Free energy of the general five-state clock model on the honeycomb lattice

The infinite honeycomb lattice has sites A and B in each cell (x,y). The bonds are A–B, A–B(−1,0), A–B(0,−1) and their translates, where a bare letter means cell 0. Each site has an arrow at 0 to 4 times 72°. δᵢⱼ is 1 for parallel arrows, aᵢⱼ is 1 for arrows 72° apart, and both are otherwise 0. The Boltzmann weight has a factor (1/8)^δᵢⱼ · (2/3)^aᵢⱼ for each bond. Z sums these weights on a box of N sites with free boundaries. Bound p = lim (ln Z)/N, which is −βf per site.

Bounds are rounded outwards (lower ones down, upper ones up). Gaps and percentages come from the printed numbers, unless stated otherwise.

Give the states 0, 1, 2, 3, 4 independent probabilities (2/67, 15/67, 32/67, 16/67, 2/67) on A; (41/100, 9/100, 1/50, 2/25, 2/5) on B. By Gibbs–Bogoliubov, p is at least any state's entropy plus its mean log weight, here 1.2344 + 0.1095 ln(1/8) + 0.4605 ln(2/3), so p ≥ 0.8199.

Order the sites by y, then x, then letter, and write the weight as a product of one factor W per site, which depends on that site and on a few earlier ones, its shield. Summing over the last site turns its W into a number R(shield), and so on backwards, so each site multiplies Z by between min R and max R. Moving a positive factor from some sites in one W to their translates in another leaves p unchanged, and can make R more even. Each site is numbered 0, and its shield 1, 2, … is the first k of its list, but always includes those before the semicolon, with which it interacts.
A: B(−1,0), B(0,−1); B(1,−1), B(2,−1), B(3,−1), B(−2,0)
B: A; B(1,−1), B(−1,0), B(2,−1), B(3,−1), B(−2,0)
Shield states are listed up to rotations and reflections of all the spins together.

With nothing moved, only the sites that interact with site 0 matter.
A: W = (1/8)^(δ₀₁ + δ₀₂) · (2/3)^(a₀₁ + a₀₂), so R(00) = 1/64 + 2×4/9 + 2 = 1673/576, R(01) = 2×1/12 + 2×2/3 + 1 = 5/2, R(02) = 2×1/8 + 4/9 + 2×2/3 = 73/36.
B: W = (1/8)^δ₀₁ · (2/3)^a₀₁, and R = 1/8 + 2×2/3 + 2 = 83/24 always.
Hence 73/36 × 83/24 ≤ e^(2p) ≤ 1673/576 × 83/24, and 0.973 ≤ p ≤ 1.154.

At k = 2, move factors from 1,2 of A to 0,2 of B.
A: W = (1/8)^(δ₀₁ + δ₀₂) · (2/3)^(a₀₁ + a₀₂) · (7/10)^δ₁₂ · (9/11)^a₁₂, so R(00) = 0.011 + 2×0.311 + 2×0.700 = 2.033, R(01) = 2×0.06818 + 2×0.54545 + 0.81818 ≈ 2.045, R(02) = 2×0.125 + 0.444 + 2×0.667 = 2.028.
B: W = (1/8)^δ₀₁ · (2/3)^a₀₁ · (10/7)^δ₀₂ · (11/9)^a₀₂, so R(00) = 0.1786 + 2×0.8148 + 2 ≈ 3.808, R(01) = 0.153 + 0.952 + 1.222 + 1 + 0.667 = 3.994, R(02) = 0.1250 + 0.8148 + 1.4286 + 1.2222 + 0.6667 ≈ 4.257.
Hence, rounding outwards, 2.027 × 3.808 ≤ e^(2p) ≤ 2.046 × 4.258, and 1.021 ≤ p ≤ 1.083.

At k = 3, move factors from 1,2 of A to 0,2 of B; 2,3 of A to 3,0 of B and 1,2 of B to 0,3 of A.
A: W = (1/8)^(δ₀₁ + δ₀₂) · (2/3)^(a₀₁ + a₀₂) · (16/23)^δ₁₂ · (52/53)^(a₂₃ + δ₂₃) · (17/19)^δ₀₃ · (13/16)^a₁₂ · (15/16)^a₀₃, so R(000) = 1.943, R(001) = 1.907, R(002) = 1.885, R(010) = R(011) = 0.0594 + 0.0623 + 0.5314 + 0.7972 + 0.4982 ≈ 1.949, R(012) = 1.883, R(013) = 1.878, R(014) = 1.919, R(020) = 1.945, R(021) = 1.928, R(022) = 1.908, R(023) = 0.123 + 0.436 + 0.115 + 0.585 + 0.613 = 1.872, R(024) = 1.908.
B: W = (1/8)^δ₀₁ · (2/3)^a₀₁ · (23/16)^δ₀₂ · (53/52)^(a₀₃ + δ₀₃) · (19/17)^δ₁₂ · (16/13)^a₀₂ · (16/15)^a₁₂, so R(000) = 0.2047 + 2×0.9347 + 2×1.1176 ≈ 4.309, R(001) = 4.313, R(002) = 4.331, R(010) = 4.313, R(011) = 4.325, R(012) = 4.342, R(013) = 4.336, R(014) = 4.314, R(020) = 4.311, R(021) = 4.326, R(022) = 0.1250 + 0.8363 + 1.4651 + 1.2544 + 0.6667 ≈ 4.348, R(023) = 4.345, R(024) = 4.319.
Hence, rounding outwards, 1.872 × 4.309 ≤ e^(2p) ≤ 1.949 × 4.348, and 1.043 ≤ p ≤ 1.069.

Next, arbitrary moved factors are optimized for each side separately, the lower one by a local search. The upper bound is then the Markov entropy decomposition, which replaces the entropy per site by that of a site given its shield. Gaps are relative to Δ = p − 0.7423, the gain over uniformly random states, which is 0.315 at the midpoint of the best bounds.
k | shield states | p ≥ | p ≤ | gap/Δ | time
1 | 4 | 0.973 | 1.154 | 57% | 0.1 s
2 | 6 | 1.026 | 1.081 | 17% | 0.1 s
3 | 26 | 1.049 | 1.067 | 5.7% | 0.3 s
4 | 126 | 1.0561 | 1.0586 | 0.79% | 2 s
5 | 626 | 1.0565 | 1.0584 | 0.60% | 0.4 s
6 | 3,126 | 1.05727 | 1.05756 | 0.092% | 12 s

Adding B(2,−1) for A and B(2,−1) for B at k = 4 divides the gap by 7.2, while adding B(3,−1) for A and B(3,−1) for B at k = 5 removes 24% of it. The Bethe approximation, 1.05646, lies 0.26% of Δ below the best lower bound. At k = 4, the upper bound is 1.154 with nothing moved, no better with one-site factors, 1.0608 with pairs, 1.0587 with triples and 1.0586 with four-site factors, as with all factors. Leaving one site that doesn't interact with site 0 out of a k = 4 shield raises the unrounded upper bound by these shares of Δ: for A, B(1,−1) 6.9%, B(2,−1) 0.40%; for B, B(1,−1) 30%, B(−1,0) 2.6%, B(2,−1) 2.6%.

The local distribution that attains the k = 6 upper bound has, uncertified, ⟨δᵢⱼ⟩ = 0.035 and ⟨aᵢⱼ⟩ = 0.382, against 0.073 and 0.307 in the product state. With the weight (2/3)^(aᵢⱼ) changed to w^(aᵢⱼ), w = 40/63 gives p ≤ 1.03005 and w = 7/10 gives p ≤ 1.08596. As p is convex in ln w, with slope (3/2)⟨aᵢⱼ⟩, chords to p ≥ 1.05727 prove 0.371 ≤ ⟨aᵢⱼ⟩ ≤ 0.393, averaged over bonds.